Lower bounds from smaller clusters, for charges (−2, −2, +3, +3, −2) of masses (2, 2, 1, 1, 1) in a plane

Five point charges move in a continuous plane, with H = Σ pᵢ²/2mᵢ + Σᵢ<ⱼ qᵢqⱼ/rᵢⱼ and ħ = 1. Particles 1 to 5 have charges −2, −2, +3, +3, −2 and masses 2, 2, 1, 1, 1. E is the bottom of the spectrum, at zero total momentum, with identical particles symmetric in space. Labels such as 13 name groups of particles. Bound E by splitting H.

Bounds are rounded outwards (lower ones down, upper ones up). Gaps, and percentages of them, come from the printed numbers.

If H is split into pieces, E is at least the sum of their ground energies. An attraction −g/r with kinetic energy νk²/2, where the momentum k is conjugate to the separation, has the ground energy −2g²/ν. An isolated pair has ν = 1/mᵢ + 1/mⱼ:
attracting pairs | g | ν | energy alone
13, 14, 23, 24 | 6 | 1.5 | −48
35, 45 | 6 | 2 | −36

Drop the repulsions (12, 15, 25, 34) and divide each particle's kinetic energy equally among its attractions. Rounded down, the pairs get ν₁₃ = ν₁₄ = ν₂₃ = ν₂₄ = 7/12; ν₃₅ = ν₄₅ = 5/6, so E ≥ −2[4 × 36/(7/12) + 2 × 36/(5/6)] ≥ −666.52. Better, particle 1 gives 0.5 to 13 and 0.5 to 14; 2 gives 0.5 to 23 and 0.5 to 24; 3 gives 0.41 to 13, 0.42 to 23 and 0.17 to 35; 4 gives 0.41 to 14, 0.42 to 24 and 0.17 to 45; 5 gives 0.5 to 35 and 0.5 to 45. Then ν₁₃ = ν₁₄ = 0.66; ν₂₃ = ν₂₄ = ν₃₅ = ν₄₅ = 0.67, and E ≥ −2[2 × 36/0.66 + 4 × 36/0.67] ≥ −648.04.

At zero total momentum p₁ can be eliminated, and any combination Σcₙpₙ with cⱼ − cᵢ = 1 (and c₁ = 0) is conjugate to the separation of i and j. A semidefinite program picks
k₁₃ = 0.508p₂ + p₃ + 0.369p₄ + 0.514p₅, ν₁₃ = 0.966
k₁₄ = 0.508p₂ + 0.369p₃ + p₄ + 0.514p₅, ν₁₄ = 0.966
k₂₃ = −0.508p₂ + 0.492p₃ − 0.139p₄ + 0.005p₅, ν₂₃ = 0.966
k₂₄ = −0.508p₂ − 0.139p₃ + 0.492p₄ + 0.005p₅, ν₂₄ = 0.966
k₃₅ = −0.344p₃ + 0.103p₄ + 0.656p₅, ν₃₅ = 1.148
k₄₅ = 0.103p₃ − 0.344p₄ + 0.656p₅, ν₄₅ = 1.148
To three decimals, Σνk² is 0.997p₂² + 1.498p₃² + 1.498p₄² + 1.499p₅² + 0.997p₂·p₃ + 0.997p₂·p₄ + 0.999p₂·p₅ + 0.999p₃·p₄ + p₃·p₅ + p₄·p₅, and twice the kinetic energy is p₂² + 1.5p₃² + 1.5p₄² + 1.5p₅² + p₂·p₃ + p₂·p₄ + p₂·p₅ + p₃·p₄ + p₃·p₅ + p₄·p₅. Unrounded, the latter minus the former is positive semidefinite. So E ≥ −2[4 × 36/0.966 + 2 × 36/1.148] ≥ −423.58.

A triple can also keep part of a repulsion. Each takes a positive part of the kinetic form, which fixes its three ν (rounded here, with their shares of the isolated values; the rest of each is spent in triples that lack that pair). Its energy is at least inf (hφ)/φ for its Hamiltonian h and any φ > 0 (Barta). Here log φ is a polynomial of 255 terms in compactified distances, and Bernstein expansions verify the infimum. With optimized shares:
134 (and likewise 234): potential −2.82/r₁₃ − 2.82/r₁₄ + 3.555/r₃₄, with ν₁₃ = 0.5750 (38%), ν₁₄ = 0.5750 (38%), ν₃₄ = 0.1066 (5.3%). Its pair 13 alone would have −27.66, and the triple is above −29.374.
123 (and likewise 124): potential −1.8/r₁₃ − 1.8/r₂₃ + 2/r₁₂, with ν₁₃ = 0.4080 (27%), ν₂₃ = 0.4080 (27%), ν₁₂ = 0.0417 (4.2%). Its pair 13 alone would have −15.88, and the triple is above −18.702.
135 (and likewise 145, 235, 245): potential −1.38/r₁₃ − 2.07/r₃₅ + 2/r₁₅, with ν₁₃ = 0.2919 (19%), ν₃₅ = 0.5333 (27%), ν₁₅ = 0.0936 (6.2%). Its pair 35 alone would have −16.07, and the triple is above −16.288.
345: potential −1.86/r₃₅ − 1.86/r₄₅ + 1.89/r₃₄, with ν₃₅ = 0.5336 (27%), ν₄₅ = 0.5336 (27%), ν₃₄ = 0.0504 (2.5%). Its pair 35 alone would have −12.97, and the triple is above −16.194.
So E ≥ −2 × 29.374 − 2 × 18.702 − 4 × 16.288 − 16.194 ≥ −177.50.

From above, 300 correlated Gaussians give E ≤ −127.57, in ball arithmetic. Relative to that energy:
pieces | E ≥ | gap | seconds
pairs, equal shares | −666.52 | 422% | –
pairs, tuned shares | −648.04 | 408% | –
pairs, mixed momenta | −423.58 | 232% | 0.02
triples | −177.50 | 39% | 190
Thus −177.50 ≤ E ≤ −127.57, from the row for triples. Triples close 83% of the gap that pairs leave.

The rest is uncertified. The triples' own trial energies add up to −175.65, so up to about 3.7% of their gap comes from bounding them, and the rest from the splitting. With the repulsions dropped, the best triples would give about −403. In the Gaussian state the repulsion is 31.3 (12), 53.0 (15, 25) and 60.4 (34), or 49% of the pairs' gap of 296.01. Each triple's mean in that state exceeds its bound. The last column is the loss, relative to |E|, of the best splitting without that triple and its copies.
triple | mean | excess, over all copies | loss without it
134 (×2) | −22.984 | 12.780 | 33%
123 (×2) | −13.368 | 10.668 | 22%
135 (×4) | −10.847 | 21.764 | 41%
345 | −11.484 | 4.710 | 2.0%

The relaxations' optimal ⟨1/r⟩, beside the Gaussian state's:
pairs | coupling | pairs' optimum | triples' optimum | Gaussians
12 | +4 | dropped | 6.0 | 7.82
13, 14, 23, 24 | −6 | 24.8 | 14 | 12.0
15, 25 | +4 | dropped | 5.0 | 6.62
34 | +9 | dropped | 5.2 | 6.71
35, 45 | −6 | 20.9 | 11 | 9.23